Necessary and sufficient conditions for the tail 1/r⁵ with interior 2/r − 1 to bind

In the continuum in three dimensions, H = −∇² − g v(r) (ħ = 1, mass ½), with v(r) = 2/r − 1 for r < 1 and v(r) = 1/r⁵ beyond. For angular momenta ℓ = 0, 1, 3, 4, 5, 7 and 10, bound the coupling at which the first bound state appears.

Bounds and their coefficients are rounded outwards (lower bounds down, sufficient couplings up). The table of lower bounds and the errors come from the printed numbers.

With t = ln r and λ = ℓ + ½, a sector binds exactly when some w(t), which stands for √r times the radial function, has ∫(w′² + λ²w²) dt < g∫q w² dt, where q = r²v. Hölder's inequality and the sharp Sobolev inequality on the line then require g^p I(p) ≥ C(2λ)^(2p−1), with I(p) = ∫q^p dt and C = p^p Γ(p)²/((p − 1)^(p−1) Γ(2p)) (Glaser–Martin–Grosse–Thirring). p = 1 is Bargmann's condition.

I(1) = ∫₀¹ [2 − r] dr + ∫₁^∞ dr/r⁴ = 2 − 1/2 + 1/3 = 11/6 ≈ 1.83333, so g ≥ 12λ/11
I(5/4) ≈ 1.5406859, so g ≥ 1.8247λ^(6/5)
I(3/2) ≈ 1.34095, so g ≥ 2.1000λ^(4/3)
I(2) = ∫₀¹ [4r − 4r² + r³] dr + ∫₁^∞ dr/r⁷ = 2 − 4/3 + 1/4 + 1/6 = 13/12 ≈ 1.08333, so g ≥ 2.2188λ^(3/2)
I(3) = ∫₀¹ [8r² − 12r³ + 6r⁴ − r⁵] dr + ∫₁^∞ dr/r¹⁰ = 8/3 − 3 + 6/5 − 1/6 + 1/9 = 73/90 ≈ 0.811111, so g ≥ 2.0705λ^(5/3)
I(4) = ∫₀¹ [16r³ − 32r⁴ + 24r⁵ − 8r⁶ + r⁷] dr + ∫₁^∞ dr/r¹³ = 4 − 32/5 + 4 − 8/7 + 1/8 + 1/12 = 559/840 ≈ 0.665476, so g ≥ 1.8997λ^(7/4)
I(6) = ∫₀¹ [64r⁵ − 192r⁶ + 240r⁷ − 160r⁸ + 60r⁹ − 12r¹⁰ + r¹¹] dr + ∫₁^∞ dr/r¹⁹ = 32/3 − 192/7 + 30 − 160/9 + 6 − 12/11 + 1/12 + 1/18 = 1409/2772 ≈ 0.508297, so g ≥ 1.6701λ^(11/6)
p → ∞ is Hardy's bound. q peaks at r = 1, and q ≤ 1 gives g ≥ λ².

The resulting lower bounds on g are:
ℓ | p = 1 | 5/4 | 3/2 | 2 | 3 | 4 | 6 | ∞
0 | 0.545 | 0.794 | 0.833 | 0.784 | 0.652 | 0.564 | 0.468 | 0.250
1 | 1.63 | 2.96 | 3.60 | 4.07 | 4.06 | 3.86 | 3.51 | 2.25
3 | 3.81 | 8.20 | 11.1 | 14.5 | 16.70 | 17.01 | 16.60 | 12.2
4 | 4.90 | 11.0 | 15.6 | 21.1 | 25.3 | 26.41 | 26.32 | 20.2
5 | 6.00 | 14.1 | 20.3 | 28.6 | 35.4 | 37.5 | 38.02 | 30.2
7 | 8.18 | 20.4 | 30.8 | 45.5 | 59.4 | 64.5 | 67.14 | 56.2
10 | 11.4 | 30.6 | 48.2 | 75.4 | 104 | 116 | 124.4 | 110

As v never rises, the s wave also needs √g ∫√v dr ≥ π/2 (Calogero–Cohn), and ∫√v dr ≈ 3.23746 gives g ≥ 0.235.

Any trial w gives a sufficient coupling, the left side's integral over the right's. Calogero's has a kink at r = R, and the Sobolev optimizers are smooth.
ℓ = 0: √min(r/R, R/r) with R = 0.64 gives 1/1.0043, or 0.996. √sech(ln(r/0.56)) gives (3π/8)/1.38181, or 0.8526.
ℓ = 1: min(r/R, R/r)^(3/2) with R = 0.74 gives 3/0.52042, or 5.77. sech(3 ln(r/0.66)/2) gives 4/0.935504, or 4.276.
ℓ = 3: min(r/R, R/r)^(7/2) with R = 0.82 gives 7/0.26083, or 26.9. sech³(7 ln(r/0.71)/6) gives (64/5)/0.736360, or 17.383.
ℓ = 4: min(r/R, R/r)^(9/2) with R = 0.83 gives 9/0.20801, or 43.3. sech³(3 ln(r/0.75)/2) gives (576/35)/0.607396, or 27.10.
ℓ = 5: min(r/R, R/r)^(11/2) with R = 0.86 gives 11/0.17294, or 63.7. sech⁵(11 ln(r/0.74)/10) gives (512/21)/0.627801, or 38.84.
ℓ = 7: min(r/R, R/r)^(15/2) with R = 0.89 gives 15/0.12906, or 116.3. sech⁵(3 ln(r/0.78)/2) gives (2560/77)/0.486478, or 68.35.
ℓ = 10: min(r/R, R/r)^(21/2) with R = 0.91 gives 21/0.093352, or 225. sech⁸(21 ln(r/0.8)/16) gives (688128/12155)/0.442677, or 127.89.

A validated node count gives the true thresholds, and relative errors are measured from the middle of its interval. The table has them for the better upper bound and for the best finite p above. Its last columns share out the latter's loss, unless that is negligible, between the two inequalities, in the true state (uncertified).
ℓ | between | upper bound's error | p | its error | Hölder's share | Sobolev's
0 | 0.84917 and 0.84918 | 0.40% | 3/2 | 1.9% | 83% | 17%
1 | 4.2233 and 4.2234 | 1.2% | 2 | 3.6% | 73% | 27%
3 | 17.2958 and 17.2959 | 0.50% | 4 | 1.7% | 78% | 22%
4 | 26.926 and 26.927 | 0.64% | 4 | 1.9% | 74% | 26%
5 | 38.600 and 38.601 | 0.62% | 6 | 1.5% | 75% | 25%
7 | 68.049 and 68.050 | 0.44% | 6 | 1.3% | 74% | 26%
10 | 127.410 and 127.411 | 0.38% | 6 | 2.4% | 67% | 33%